Saturation field of competing exchange on the J₁–J₂–J₃ square lattice, J = (−2, 0.6, 1)

Spins 1/2 sit on the infinite J₁–J₂–J₃ square lattice. Its 2D cell has one site (A), and A(1,0) is A shifted by (1,0) cells. Each cell's six bonds form three symmetry classes:
class 1, J₁ = −2: A–A(1,0), A–A(0,1) (first neighbours, making a connected net)
class 2, J₂ = 0.6: A–A(1,1), A–A(1,−1) (second neighbours, making separate nets)
class 3, J₃ = 1: A–A(2,0), A–A(0,2) (third neighbours, making separate nets)
H = Σ J Sᵢ·Sⱼ − h Σ Sᶻᵢ counts each bond once, with ħ = 1. Bound h*, the least h at which the fully polarized state is a ground state.

Bounds are rounded outwards (lower ones down, upper ones up), and a tiny safety margin can shift even round values. Gaps and percentages come from the printed bounds.

Let p₁, p₂, p₃ average the singlet projector Π = 1/4 − S·S by class, and n average ν = 1/2 − Sᶻ. A cell's energy exceeds the polarized state's by 4p₁ − 1.2 p₂ − 2p₃ + hn. Since 0 ≤ Πᵢⱼ ≤ νᵢ + νⱼ, and the antiferromagnetic couplings sum to 6.4 at A, h* ≤ 6.4.

A magnon is one flipped spin in a Bloch wave.

Each of these optimized states lies below the polarized one for h under its entry, by interval arithmetic.
state | h* ≥
one magnon, with Bloch phases (67°, 67°) per cell | 1.969
eleven unentangled spins, repeated by (5,−6) (1,1), with n = 0.06 | 1.838
one 15-site cluster, repeated by (4,1) (1,4), with n = 0.10 | 1.840
one 15-site cluster joined by three 4-site and one 3-site gate, repeated by (4,1) (1,4), with n = 0.13 | 1.851
A search for compact bound states of two, three or four magnons found none that beats one magnon.

Spread the coefficients of 4p₁ − 1.2 p₂ − 2p₃ + hn over a cluster to make an operator W, perhaps with added terms whose weights cancel over equivalent places. If W ≥ 0, then summing its symmetry copies shows that no state lies below the polarized one, so h* ≤ h. Here are six of 50 clusters tried with tuned weights, each the best trade-off of bound and simplicity in its size range, except V, picked as a weaker contrast:
I, a 5-site simplex with one of its 20 neighbours: A, A(1,0), A(−1,0), A(0,1), A(0,−1), A(−2,0)
II, a tetrahedron with four of its 20 neighbours: A, A(1,0), A(−1,0), A(0,−1), A(0,1), A(0,−2), A(1,−2), A(−1,−2)
III, a tetrahedron with six of its 20 neighbours: A, A(1,0), A(−1,0), A(0,−1), A(0,1), A(0,−2), A(1,−1), A(−1,−1), A(2,0), A(−2,0)
IV, a triangle with nine of its 18 neighbours: A, A(1,0), A(0,−1), A(1,−1), A(−1,0), A(0,1), A(1,1), A(−1,−1), A(2,0), A(0,−2), A(−2,0), A(0,2)
V, a tetrahedron with eight of its 21 neighbours: A, A(2,0), A(1,1), A(1,−1), A(0,1), A(0,−1), A(2,1), A(2,−1), A(−1,0), A(3,0), A(1,2), A(1,−2)
VI, A with its twelve neighbours: A, A(1,0), A(−1,0), A(0,1), A(0,−1), A(1,1), A(1,−1), A(−1,1), A(−1,−1), A(2,0), A(−2,0), A(0,2), A(0,−2)
The table has the best h at which a search by Newton's method certified each, to 0.001, with the number of free weights in brackets.
cluster | sites | equal weights | tuned weights | added pair terms | added three-site terms | gap relative to 1.969 | seconds
I | 6 | 3.401 | 2.665 (10) | 2.630 (22) | 2.613 (46) | 33% | 2
II | 8 | 4.307 | 2.583 (15) | 2.498 (37) | 2.432 (108) | 24% | 8
III | 10 | 3.451 | 2.452 (20) | 2.369 (58) | not run | 20% | 10
IV | 12 | 3.959 | 2.342 (22) | 2.291 (78) | not run | 16% | 37
V | 12 | 5.201 | 2.632 (5) | 2.510 (15) | not run | 27% | 25
VI | 13 | 3.451 | 2.295 (9) | 2.273 (25) | not run | 15% | 27

At h = 2.3, number the sites of VI from 1 to 13 and share out these weights evenly:
Π, class 1, total 4: 1.857 over 1–2, 1–3, 1–4, 1–5; 1.398 over 2–6, 2–7, 3–8, 3–9, 4–6, 4–8, 5–7, 5–9; 0.745 over 2–10, 3–11, 4–12, 5–13
Π, class 2, total −1.2: −0.506 over 1–6, 1–7, 1–8, 1–9; −0.283 over 2–4, 2–5, 3–4, 3–5; −0.411 over 6–10, 6–12, 7–10, 7–13, 8–11, 8–12, 9–11, 9–13
Π, class 3, total −2: −0.84 over 1–10, 1–11, 1–12, 1–13; −0.435 over 2–3, 4–5; −0.725 over 6–7, 6–8, 7–9, 8–9
ν, total 2.3: 0.493 over 1; 0.063 over 2, 3, 4, 5; 1.214 over 6, 7, 8, 9; 0.53 over 10, 11, 12, 13
With 1 to 6 flipped spins, W's lowest levels are 0.00081, 0.00084, 0.00091, 0.00076, 0.060, 0.13, and no other sector of flipped spins goes below the least of them. Interval Cholesky factorization proves W ≥ 0.00075 outside the polarized state, where it vanishes, so h* ≤ 2.3. The table's 2.295 comes from a separate certificate at that h, with the weights tuned to seven decimals.

The best upper bound is the table's entry for VI with added pair terms, whose certificate isn't printed. So 1.969 ≤ h* ≤ 2.273. Cluster VI closes 93% of the distance from 6.4 to 1.969. No state tried beats the single magnon's 1.969, but the bounds leave room for one.